Vibrational levels v = 0 to 5 of ⁸⁵Rb¹²⁸Te

The ²Π state of ⁸⁵Rb¹²⁸Te, not rotating and with electron spin ignored, is modelled in cm⁻¹ on the whole line by

H = −0.3044 d²/dx² + V, V = 12340y² − 200y³ + 900y⁴ − 600y⁵, y = 1 − e⁻ˣ < 1.

Here x = 0.96(r − 3.367) for a bond length r in Å, and the reduced mass 51.033 u gives the kinetic coefficient K = 0.3044. V was fitted to CCSD(T)/def2-TZVPP energies from 3.08 to 3.80 Å (rms error 0.5 cm⁻¹ about its unrounded minimum) and made to keep a single well outside that range; the rounded numbers define H.

Enclose the eigenvalues E₀ < … < E₅. Could a single Morse curve have these 6 levels? All claims are about this model, not about experiment.

Bounds, including derived ones and any figure marked "at least", are rounded outwards (lower ones down, upper ones up). Unless stated otherwise, widths and differences come from the printed numbers.

A lower bound on E₅ from a trial function needs one on E₆ first. The Morse curve M = 12370(y − 0.0003)² − 1 lies under V, since V − M ≈ 0.9989 + 7.422y − 30y² − 200y³ + 900y⁴ − 600y⁵ is never negative for y ≤ 1 (Sturm's theorem). Its levels, 122.6893(v + ½) − 0.3044(v + ½)² − 1, are lower bounds by the min–max principle: E₀ ≥ 60.2, E₁ ≥ 182.3, E₂ ≥ 303.8, E₃ ≥ 424.6, E₄ ≥ 544.9, E₅ ≥ 664.5 and E₆ ≥ 783.6.

As trial functions take φ_v = exp(−(201.14 − v)x − 201.7e⁻ˣ) L_v^(402.28 − 2v)(403.4e⁻ˣ), with L a Laguerre polynomial. They are the eigenfunctions of a Morse curve close to 12384(y − 0.000297)², and their mean energies ε and variances σ² are rational. Kato's inequalities, ε − σ²/(β − ε) ≤ E_v ≤ ε + σ²/(ε − α) for E_(v−1) ≤ α < ε < β ≤ E_(v+1), pass each level's best bound so far to its neighbour. Going down, the first step is 665.716662 − 0.61652/(783.6 − 665.716662) for E₅. Going up from E₀ ≤ 61.22861, the first step is 183.247267 + 0.19992/122.018657 for E₁.

v | ε | σ² | lower | upper
0 | 61.228605 | 0.09805 | 61.22780 | 61.22861
1 | 183.247267 | 0.19992 | 183.24562 | 183.24891
2 | 304.706715 | 0.21056 | 304.70497 | 304.70845
3 | 425.605630 | 0.20996 | 425.60388 | 425.60737
4 | 545.942708 | 0.30278 | 545.94018 | 545.94523
5 | 665.716662 | 0.61652 | 665.71143 | 665.72181

Lehmann's method uses all functions at once: if (H − λ)(H − 783.6) is negative on a j-dimensional space, at least j levels lie between λ and 783.6, and as at most 6 lie below that, E_(6−j) > λ. Take exp(−(196.14 + k)x − 201.7e⁻ˣ) for k = 0, …, N − 1, which span φ₀ to φ₅ at N = 6. With Ritz values from above, the widths, in parts per million of the fundamental (122.0 cm⁻¹), are as follows. The first row is the table above, and the others are taken before rounding. Only the first row's time includes optimizing the exponents.

functions | E₀ | E₁ | E₂ | E₃ | E₄ | E₅ | time
one each | 6.6 | 27 | 29 | 29 | 41 | 85 | 600 ms
N = 6 | <0.001 | 0.026 | 0.52 | 2.8 | 8.6 | 39 | 8 ms
N = 10 | <0.001 | <0.001 | <0.001 | <0.001 | <0.001 | 0.0042 | 10 ms
N = 14 | <0.001 | <0.001 | <0.001 | <0.001 | <0.001 | <0.001 | 20 ms

For v = 2 and 3, ε is provably below E_v (by up to 0.00015), so the mean alone would have been a false upper bound. The best of these enclosures for ⁸⁵Rb¹²⁸Te, rounded outwards, are:

v | E_v | E_v − 2E_(v−1) + E_(v−2)
0 | [61.22789, 61.22790] | –
1 | [183.24711, 183.24712] | –
2 | [304.70686, 304.70687] | [−0.55949, −0.55945]
3 | [425.60569, 425.60570] | [−0.56094, −0.56090]
4 | [545.94220, 545.94221] | [−0.56234, −0.56230]
5 | [665.71500, 665.71501] | [−0.56373, −0.56369]

A Morse spectrum has equal second differences, so these levels are not one. Extrapolating it from the lowest three gives 10E₂ − 15E₁ + 6E₀ for v = 5. That lies in [665.72914, 665.72945], and is too high by at least 0.014 cm⁻¹.

Gaps and ratios use the printed bounds unless stated. Intermediate decimals and uncertified values are each rounded from full precision.